Rydberg blockade on an 8-site fragment of the face-centred cubic lattice, at detuning Δ = 0

Among 8 atoms, the blockaded pairs are 1–3, 2–3, 2–5, 2–6, 3–4, 3–5, 3–6, 3–7, 4–6, 4–7, 5–6, 6–7, 6–8. No such pair may be doubly excited. In units of half the Rabi frequency, H = −Σ σˣᵢ − Δk on the allowed configurations, where k counts excited atoms and Δ = 0. Bound the lowest energy E₀.

Bounds, including those on Hψ/ψ, ⟨k⟩ and the cliques' levels, are rounded outwards (lower ones down, upper ones up). Widths come from the printed bounds.

Keeping the blockade only inside the cliques {1}, {2,5}, {3,4,6,7}, {8} enlarges the space, which can only lower the energy. Each clique is then a superatom whose drive grows as √size, with lowest level −√4 = −2, −√2 > −1.415 and −√1 = −1, so E₀ ≥ −2 − 1.415 − 2×1 = −5.415.

Off-diagonal elements are ≤ 0, so E₀ ≥ min Hψ/ψ for any ψ > 0 (Barta). The N(k) configurations with k excitations leave at most F(k) atoms free to be excited. Take ψ = 0.71ᵏ. Then Hψ/ψ (last column) is lowest for an excited set that leaves the most free:
k | N | such a set | its free atoms | F | −k/0.71 − 0.71F ≥
0 | 1 | {} | {1…8} | 8 | −5.68
1 | 8 | {1} | {2,4…8} | 6 | −5.67
2 | 15 | {1,8} | {2,4,5,7} | 4 | −5.66
3 | 12 | {1,2,8} | {4,7} | 2 | −5.65
4 | 4 | {1,2,4,8} | {} | 0 | −5.64
So this ψ gives E₀ ≥ −5.68. From above, ψ = 0.8ᵏ weights the rows by N×0.64ᵏ ≈ 1, 5.12, 6.14, 3.15, 0.671. The unrounded weights give ⟨k⟩ ≥ 1.836, so E₀ ≤ −(2/0.8)⟨k⟩ ≤ −4.59.

Now let ψ be any function of k. Barta gives E₀ ≥ −5.66 if every ratio r(k) = ψ(k+1)/ψ(k) has F(k)r(k) ≤ 5.66 − k/r(k−1). Rounding each down:
  r(0) = 5.66/8 → 0.707
  r(1) = (5.66 − 1/0.707)/6 → 0.707
  r(2) = (5.66 − 2/0.707)/4 → 0.707
  r(3) = (5.66 − 3/0.707)/2 → 0.708
and finally 5.66 − 4/0.708 ≈ 0.010 ≥ 0. This is a tridiagonal eigenproblem with squared off-diagonals (k+1)F(k) = 8, 12, 12, 8. Rayleigh's upper bound replaces F(k) by its mean (k+1)N(k+1)/N(k), giving 8, 2²×15/8 ≈ 7.50, 3²×12/15 ≈ 7.20, 4²×4/12 ≈ 5.33.

Or each excited atom brings its own factor:
atoms | neighbours | factor | true occupation ≈
1, 8 | 1: {3} | 0.97 | 0.48
2, 4, 5, 7 | 2: {3,5,6} | 0.66 | 0.23
3, 6 | 3: {1,2,4,5,6,7} | 0.25 | 0.01
Of the 40 configurations, none is worse than the first of these three:
  {1,2,4,8} excited, none free: −2/0.97 − 2/0.66 ≥ −5.093
  none excited, all free: −2×0.97 − 4×0.66 − 2×0.25 ≥ −5.080
  {1,2,4} excited, {8} free: −1/0.97 − 2/0.66 − 0.97 ≥ −5.032
So E₀ ≥ −5.093, against −5.68 with one factor.

Barta's and Rayleigh's bounds, each optimized separately, with parameters counted after symmetry and widths relative to the 4.8988 that driving provably gains:
  ψ(k), from the two tridiagonal eigenvalues (4 parameters): [−5.6569, −4.6382], 21%
  a factor per excited atom (3 parameters): [−5.0823, −4.8968], 3.8%
  × a function of k (6 parameters): [−4.9337, −4.8983], 0.72%
  × a factor per free atom (7 parameters): [−4.9044, −4.8987], 0.12%
  × second-neighbour pair factors (10 parameters): [−4.89881, −4.89880], <0.001%
  eigenvector (all 40 configurations): [−4.89881, −4.89880]

Eigenvectors also give E₀ ≥ −4.451 at Δ = −0.25 and −5.4044 at 0.25. By concavity in Δ, the ground state's ⟨k⟩ lies between 4(4.8988 − 4.451) = 1.7912 and 4(5.4044 − 4.8988) = 2.0224.